15 neutrons in the 0k17/2 shell with an attraction in J = 14 pairs alone: bounds on the lowest I = 19/2 level

15 neutrons occupy one j = 17/2 orbit, a finite basis of 18 states. In MeV,
H = −n₁₄,
where n_J counts the pairs of angular momentum J = 0, 2, …, 16. The lowest level thus has as many J = 14 pairs as its quantum numbers permit. Bound E, the lowest of the two levels with total spin I = 19/2.

Bounds are rounded outwards (lower ones down, upper ones up), and the certificate's collected terms down. Gaps and percentages come from the printed numbers.

⟨H⟩ depends only on the mean n_J ≥ 0, so minimizing it under any conditions that every state obeys bounds E from below. There are 15·14/2 = 105 pairs, so E ≥ 105·(−1) = −105. Written as a sum over pairs, I² fixes X = 6 n₂ + 20 n₄ + 42 n₆ + 72 n₈ + 110 n₁₀ + 156 n₁₂ + 210 n₁₄ + 272 n₁₆ at I(I + 1) + 15·13·j(j + 1) = 399/4 + 62985/4 = 15846. These sum rules give −75.46, at n₀ ≈ 29.54 and n₁₄ ≈ 75.46.

The square of the rank-k multipole operator (k = 2, …, 17) can't be negative. Recoupled into pairs, it is G_k = 15 + 2 Σ R_k(J) n_J ≥ 0, with R_k(J) = −18{17/2 17/2 J; 17/2 17/2 k} (a 6j symbol). The three holes form pairs too. In a channel of w = 2J + 1 states, reordering the operators counts h_J = n_J + w(1 − 2·15/18) ≥ 0 of them, so n₀ ≥ 2/3, n₂ ≥ 10/3, n₄ ≥ 6, n₆ ≥ 26/3, n₈ ≥ 34/3, n₁₀ ≥ 14, n₁₂ ≥ 50/3, n₁₄ ≥ 58/3 and n₁₆ ≥ 22. With v particles unpaired (the seniority), the quasi-spin Casimir gives n₀ = (15 − v)(5 − v)/36. Only v = 3 occurs here, so n₀ = 2/3.

Of these 26 inequalities the minimum violates 15. Each step imposes the violated one that raises the bound most. Only the closest runners-up are named, and bounds come from the unrounded minima.
1. Imposing n₁₆ ≥ 22 gives E ≥ −46.97, at n₀ ≈ 36.04, n₁₄ ≈ 46.96 and n₁₆ = 22. In its place, G₉ (which was −97) would give −59.78, G₃ (which was −105) would give −60.97 and n₁₂ ≥ 50/3 would give −63.08.
2. Imposing n₁₂ ≥ 50/3 gives E ≥ −34.59, at n₀ ≈ 31.75, n₁₂ = 50/3, n₁₄ ≈ 34.58 and n₁₆ = 22. In its place, G₃ (which was −104) would give −34.61, n₁₀ ≥ 14 would give −39.63 and G₁₇ (which was −57) would give −39.94.
3. G₃ = 15 − (9044 n₀ + 7091 n₂ + 3241 n₄ − 994 n₆ − 3766 n₈ − 3595 n₁₀ − 329 n₁₂ + 3640 n₁₄ + 1904 n₁₆)/4522 is −84.4 there. Imposing G₃ ≥ 0 gives E ≥ −25.35, at n₆ ≈ 33.73, n₈ ≈ 7.25, n₁₂ = 50/3, n₁₄ ≈ 25.35 and n₁₆ = 22. In its place, n₁₀ ≥ 14 would give −27.25.
4. Imposing n₁₀ ≥ 14 gives E ≥ −21.97, at n₄ ≈ 7.55, n₆ ≈ 22.81, n₁₀ = 14, n₁₂ = 50/3, n₁₄ ≈ 21.97 and n₁₆ = 22. In its place, G₄ (which was −21) would give −22.93.
5. Imposing n₈ ≥ 34/3 gives E ≥ −21.05, at n₄ ≈ 15.98, n₆ ≈ 3.98, n₈ = 34/3, n₁₀ = 14, n₁₂ = 50/3, n₁₄ ≈ 21.04 and n₁₆ = 22. In its place, G₉ (which was −14) would give −21.38.
6. Imposing n₆ ≥ 26/3 gives E ≥ −20.89, at n₂ ≈ 5.18, n₄ ≈ 6.27, n₆ = 26/3, n₈ = 34/3, n₁₀ = 14, n₁₂ = 50/3, n₁₄ ≈ 20.88 and n₁₆ = 22. In its place, G₈ (which was −9.2) would give −20.94.
7. Imposing n₀ ≥ 2/3 gives E ≥ −20.88, at n₀ = 2/3, n₂ ≈ 4.17, n₄ ≈ 6.62, n₆ = 26/3, n₈ = 34/3, n₁₀ = 14, n₁₂ = 50/3, n₁₄ ≈ 20.88 and n₁₆ = 22. In its place, G₁₀ (which was −0.36) would give −20.89.
Now all 26 hold. For a certificate, subtract the conditions with rounded multipliers, collect terms, and give all 105 pairs the lowest coefficient:
H ≥ H − 1.2909 h₁₆ − 0.64256 h₁₂ − 0.08589 G₃ − 0.34025 h₁₀ − 0.13852 h₈ − 0.034474 h₆ − 0.0057551 h₀ + 0.0052233 (X − 15846)
≥ −38.31163 + 0.16602 n₀ + 0.16602 n₂ + 0.16602 n₄ + 0.16602 n₆ + 0.16602 n₈ + 0.16603 n₁₀ + 0.16602 n₁₂ + 0.16603 n₁₄ + 0.16600 n₁₆
≥ −38.31163 + 105·0.16600 ≥ −20.89. The unrounded certificate, which isn't printed, proves the stronger −20.88.
Leaving out one group at a time, the linear program falls to −25.08 without the hole pairs and to −20.93 without the odd-rank G_k, and can spare seniority or the even-rank G_k.

Trial states in this sector bound E from above. One of greatest G₂, with n_J ≈ 0.67, 4.06, 6.04, 9.52, 11.69, 14.04, 16.67, 19.34, 23.00, gives E ≤ −19.33. The best I = 19/2 vector in 21 determinants (20 ms), with n_J ≈ 0.67, 3.47, 6.41, 9.18, 11.40, 14.80, 16.75, 20.31, 22.00, gives E ≤ −20.30. The best vector's excess of 0.59 MeV over −20.89 comes from the certificate's terms (multiplier times value in the unrounded state), led by 0.34025·0.804 for h₁₀ (46%), 0.08589·2.52 for G₃ (37%), 0.64256·0.0870 for h₁₂ (9%) and 0.034474·0.516 for h₆ (3%). The other 5% is rounding and smaller terms.

For O of the form a†a†a† (T1) or a†a†a (T2), the three-body terms of O†O + OO† ≥ 0 cancel, which leaves 46 matrix conditions on the n_J, of size ≤ 9. Step 7 violates four, above all T2 at rank 15/2. With all 46, a minimum (uncertified) has n_J ≈ 0.67, 3.92, 6.70, 8.88, 11.33, 14.00, 16.67, 20.84, 22.00.
conditions | E ≥ | gap | time
sum rules | −75.46 | 5516% | <1 ms
linear program | −20.88 | 58% | 2 ms
+ T1 | −20.88 | 58% | 20 ms
+ T2 | −20.84 | 54% | 60 ms
Gaps to the upper bound are shares of the 1 MeV spread of the pair energies. So −20.84 ≤ E ≤ −20.30 MeV, with the lower bound from the T2 row, whose own certificate isn't printed.

Nearby spins have these numbers of levels, two lower bounds and upper bound.
I | levels | linear program | + T1, T2 | E ≤
11/2 | 2 | −20.55 | −20.51 | −20.33
13/2 | 2 | −20.62 | −20.58 | −20.33
15/2 | 3 | −20.70 | −20.66 | −20.33
17/2 | 3 | −20.79 | −20.74 | −20.34
19/2 | 2 | −20.88 | −20.84 | −20.30
21/2 | 3 | −20.99 | −20.95 | −20.40
23/2 | 2 | −21.11 | −21.06 | −20.17
25/2 | 2 | −21.24 | −21.19 | −20.64
A further trial vector, of unrestricted spin, puts the ground state at or below −21.22. Run on all 21 possible spins, listed or not, the linear program leaves 25/2 ≤ I ≤ 41/2 for it, the least bound among the rest being −21.11 at I = 23/2. Adding T1 and T2 leaves 27/2 ≤ I ≤ 41/2, the least bound among the rest being −21.19 at I = 25/2.